Energy bounds for the spin-½ Ising–Heisenberg chain with bonds from the substitution A → ABAB, B → AA

An infinite chain has spins Sₙ of length ½ (ħ = 1). A bond of type A adds SᶻₙSᶻₙ₊₁ to H, and one of type B adds 0.25 Sₙ·Sₙ₊₁. The letters are those of the infinite word that A → ABAB, B → AA generates. Bound the ground-state energy per site, e.

Bounds are rounded outwards (lower ones down, upper ones up). Gaps come from the printed bounds.

The word begins ABABAAABABAAABABABABABAB. The letter counts transform by [[2, 2], [2, 0]], with leading eigenvalue 1 + √5, so A and B have frequencies (−1 + √5)/2 and (3 − √5)/2. Counting longer words in the substituted ones gives theirs likewise. Share each term equally among the windows of three spins that hold it. H is the sum of the windows' operators, so e is at least the mean of their lowest levels.

bonds | frequency | operator | lowest level
AA | −2 + √5 | 0.5 Sᶻ₁Sᶻ₂ + 0.5 Sᶻ₂Sᶻ₃ | −0.25
AB | (3 − √5)/2 | 0.5 Sᶻ₁Sᶻ₂ + 0.125 S₂·S₃ | −(1 + 2√5)/32 ≈ −0.1710
BA | (3 − √5)/2 | 0.125 S₁·S₂ + 0.5 Sᶻ₂Sᶻ₃ | −(1 + 2√5)/32 ≈ −0.1710

So e ≥ −0.1897.

On four spins equal shares give −0.1918. Shares may depend on the word, if they still add up along the chain. These optimized and rounded ones do better:

bonds | frequency | operator | lowest level
AAA | (−2 + √5)/2 | Sᶻ₂Sᶻ₃ | −0.25
AAB | (−2 + √5)/2 | Sᶻ₂Sᶻ₃ + 0.15 S₃·S₄ | −(3 + 2√109)/80 ≈ −0.2985
ABA | (3 − √5)/2 | 0 | 0
BAA | (−2 + √5)/2 | 0.1 S₁·S₂ + Sᶻ₂Sᶻ₃ | −(1 + 2√26)/40 ≈ −0.2800
BAB | (5 − 2√5)/2 | 0.1 S₁·S₂ + Sᶻ₂Sᶻ₃ + 0.15 S₃·S₄ | −(1 + 2√5)/16 ≈ −0.3420

So e ≥ −0.1881.

On five spins equal shares give −0.1873. These optimized and rounded ones do better:

bonds | frequency | operator | lowest level
AAAB | (−2 + √5)/2 | 0.26 Sᶻ₂Sᶻ₃ + 0.5 Sᶻ₃Sᶻ₄ + 0.07 S₄·S₅ | −0.2123
AABA | (−2 + √5)/2 | 0.24 Sᶻ₁Sᶻ₂ + 0.4 Sᶻ₂Sᶻ₃ + 0.06 S₃·S₄ + 0.1 Sᶻ₄Sᶻ₅ | −(15 + √661)/200 ≈ −0.2035
ABAA | (−2 + √5)/2 | 0.1 Sᶻ₁Sᶻ₂ + 0.06 S₂·S₃ + 0.4 Sᶻ₃Sᶻ₄ + 0.24 Sᶻ₄Sᶻ₅ | −(15 + √661)/200 ≈ −0.2035
ABAB | (5 − 2√5)/2 | 0.1 Sᶻ₁Sᶻ₂ + 0.06 S₂·S₃ + 0.4 Sᶻ₃Sᶻ₄ + 0.05 S₄·S₅ | −0.1599
BAAA | (−2 + √5)/2 | 0.06 S₁·S₂ + 0.5 Sᶻ₂Sᶻ₃ + 0.26 Sᶻ₃Sᶻ₄ | −(16 + √661)/200 ≈ −0.2085
BABA | (5 − 2√5)/2 | 0.06 S₁·S₂ + 0.4 Sᶻ₂Sᶻ₃ + 0.08 S₃·S₄ + 0.1 Sᶻ₄Sᶻ₅ | −0.1724

So e ≥ −0.1855.

From above, cut the chain into blocks in symmetrized ground states, so that cut bonds average to zero. For example, open blocks have ground energies −0.250 for A, −0.188 for B, −0.750 for AAA, −0.592 for AAB, −0.578 for ABA and −0.479 for BAB. Optimized cuts give e ≤ −0.12499 for blocks of up to 2 spins, −0.160 for 4, −0.170 for 6, −0.172 for 8, −0.1762 for 10, −0.1775 for 12 and −0.1783 for 14. With up to six, the main blocks are AAABA (49% of the spins), ABABA (22%) and ABAAA (22%). After 6 substitutions A and B become blocks of 1344 and 832 spins that tile the chain with the frequencies of A and B. On them, matrix-product states of bond dimension 16 have energies of at most −247.795 and −152.951, so the mean energy over the mean length gives e ≤ −0.18422.

In the optimized lower bounds below, each window may pass to the next any operator on their common spins, which can beat the shares printed above. A gap is the distance to −0.18422, as a fraction of |e| ≈ 0.18422.

spins | words | equal shares | gap | optimized | gap | time
3 | 3 | −0.1897 | 3.0% | −0.1897 | 3.0% | 0.1 s
4 | 5 | −0.1918 | 4.1% | −0.1880 | 2.1% | 0.3 s
5 | 6 | −0.1873 | 1.7% | −0.18531 | 0.59% | 0.5 s
6 | 7 | −0.1874 | 1.7% | −0.18490 | 0.37% | 1 s
7 | 8 | −0.1864 | 1.2% | −0.18455 | 0.18% | 9 s

Hence −0.18455 ≤ e ≤ −0.18422. The lower bound comes from the optimized windows of seven spins in this table, by a separate certificate that is not printed.